19 + 1 + 2 unequal charges on the sphere S² with the logarithmic repulsion −ln r

22 classical particles lie on the unit sphere in ℝ³: 19 of kind A with charge q = 1, 1 of kind B with charge q = 2 and 2 of kind C with charge q = 3. A pair at chord distance r has the energy qq′ times −ln r. Enclose the lowest total energy E₀.

Bounds are rounded outwards (lower ones down, upper ones up). Unless stated otherwise, gaps come from the printed bounds.

With t = x·y = 1 − r²/2, two unit charges have f(t) = −½ ln(2 − 2t). The zonal polynomials of S² are P₁ = t, P₂ = (3t² − 1)/2, P₃ = (5t³ − 3t)/2, P₄ = (35t⁴ − 30t² + 3)/8, … By the addition theorem, Σ_ij z_i z_j P_k(t_ij) ≥ 0 for any weights z.

First take z = q. Then any h = Σ c_k P_k ≤ f with c₁, c₂, … ≥ 0 gives E₀ ≥ [729c₀ − 41h(1)]/2, as Σq = 27 and Σq² = 41. That is the Delsarte–Yudin problem for M = 729/41 ≈ 17.78 equal particles. If their low multipoles vanished, a particle's partners would have Σ t^j = M⟨t^j⟩ − 1, with the uniform average ⟨t^j⟩, that is −1, 4.9268, −1, 2.5561, −1, 1.5401, … The best h of degree m touches f at the nodes t of their Gauss or Radau rule, with weights w, and proves 20.5 Σ w f. The table uses the unrounded t and w.
m | t (w) | f(t) | lower bound
1 | −0.060 (16.78) | −0.3755 | −129.2
2 | −1 (4.14), 0.249 (12.64) | −0.6931, −0.2035 | −111.7
3 | −0.611 (8.19), 0.466 (8.59) | −0.5851, −0.03275 | −103.99
4 | −1 (1.77), −0.360 (8.27), 0.556 (6.74) | −0.6931, −0.5002, 0.05938 | −101.77
5 | −0.810 (4.19), −0.139 (7.04), 0.607 (5.55) | −0.6431, −0.4117, 0.1204 | −100.94
6 | −1 (0.71), −0.706 (4.35), −0.076 (6.43), 0.617 (5.29) | −0.6931, −0.6136, −0.3830, 0.1330 | −100.83

A single h touches f at the same t for all pairs, whatever their charges. Instead give pairs of the kinds a and b their own h_ab = c_ab + Σ G_k[a, b] P_k ≤ f. If the matrices G_k are positive semidefinite, each multipole term T_k = ½ Σ_ij q_i q_j G_k[a_i, a_j] P_k(t_ij) is nonnegative, and E is a constant plus Σ_pairs qq′(f − h_ab) + Σ T_k. A certificate of degree 3, checked in interval arithmetic, is
h_AA = −0.2457 + 0.634 P₁ + 0.24 P₂ + 0.096 P₃
h_AB = −0.248 + 0.616 P₁ + 0.221 P₂ + 0.075 P₃
h_AC = −0.2523 + 0.598 P₁ + 0.202 P₂ + 0.059 P₃
h_BC = −0.2573 + 0.582 P₁ + 0.186 P₂ + 0.047 P₃
h_CC = −0.2634 + 0.566 P₁ + 0.171 P₂ + 0.037 P₃
The lone B has no pair of its own, and G_k[B, B] = 0.599, 0.205, 0.06. The G_k pass an exact positivity test, with determinants 0, 3.5×10⁻⁷, 2.1×10⁻⁸. The constant is qq′c_ab for each pair, less ½q² Σ_k G_k[a, a] for each particle:
E₀ ≥ 171 × (−0.2457) + 38 × (−0.248) + 114 × (−0.2523) + 12 × (−0.2573) + 9 × (−0.2634) − 9.5 × 0.97 − 2 × 0.864 − 9 × 0.774 = −103.5681.

Semidefinite programs give the best certificates. The middle columns are the dual optimum's nearest shell with at least 0.05 partners, as t (partners), and are uncertified.
degree | A around A | A around B | A around C | B around C | C around C | lower bound | seconds
1 | −0.018 (18) | −0.058 (19) | −0.103 (19) | −0.147 (1) | −0.194 (1) | −129.0 | 0.08
2 | 0.306 (13.95) | 0.249 (13.12) | 0.184 (13.36) | 0.118 (1) | 0.045 (1) | −111.4 | 0.1
3 | 0.537 (9.34) | 0.461 (9.22) | 0.371 (9.62) | 0.287 (0.68) | 0.189 (0.67) | −103.48 | 0.2
5 | 0.705 (5.58) | 0.595 (5.65) | 0.442 (8.22) | 0.332 (0.77) | 0.189 (0.26) | −99.999 | 0.3
8 | 0.741 (4.3) | 0.629 (5.5) | 0.526 (6.55) | 0.386 (0.36) | 0.269 (0.13) | −99.4336 | 0.6
13 | 0.742 (4.16) | 0.629 (6) | 0.527 (6.92) | 0.384 (0.19) | −0.336 (0.73) | −99.4278 | 0.96
22 | 0.742 (4.13) | 0.629 (6.2) | 0.528 (6.99) | 0.384 (0.12) | −0.328 (0.85) | −99.4271 | 2.1

The best of 800 numerical descents (point group Cs) has its nearest pairs in these ranges (up to four in a row).
pairs | t (partners) | energy of all such pairs
A around A | 0.79 to 0.59 (4.32), 0.51 (0.21), 0.44 (0.21), 0.35 to −0.06 (5.37) | −43.6111
A around B | 0.63 (5), 0.07 to 0.003 (7), −0.48 to −0.61 (7) | −10.8662
A around C | 0.55 to 0.5 (6.5), 0.01 (1), −0.05 to −0.14 (5.5), −0.45 (0.5) | −35.8157
B around C | 0.41 (0.5), −1 (0.5) | −4.6610
C around C | −0.34 (1) | −4.4324
So −99.4271 ≤ E₀ ≤ −99.3864. Relative to the correlation energy (the 32.94 saved over random positions), the gap is 4.4% with a single h of degree 6, and with matrices 90% at degree 1, 36% at 2, 12% at 3, 1.9% at 5, 0.14% at 8, 0.13% at 13 and 0.12% at 22.

From unrounded values, the last gap comes from f − h on AA pairs (42%), T₈ (12%), T₆ (10%), T₇ (9%) and other terms, each no larger (27% in all). In the degree-22 certificate, the top eigenvectors of G₁, G₂, …, times the charges, weight a C 2.77, 2.32, 1.7, 0.94, 0.11, −0.72 times as much as an A, against the charge ratio 3.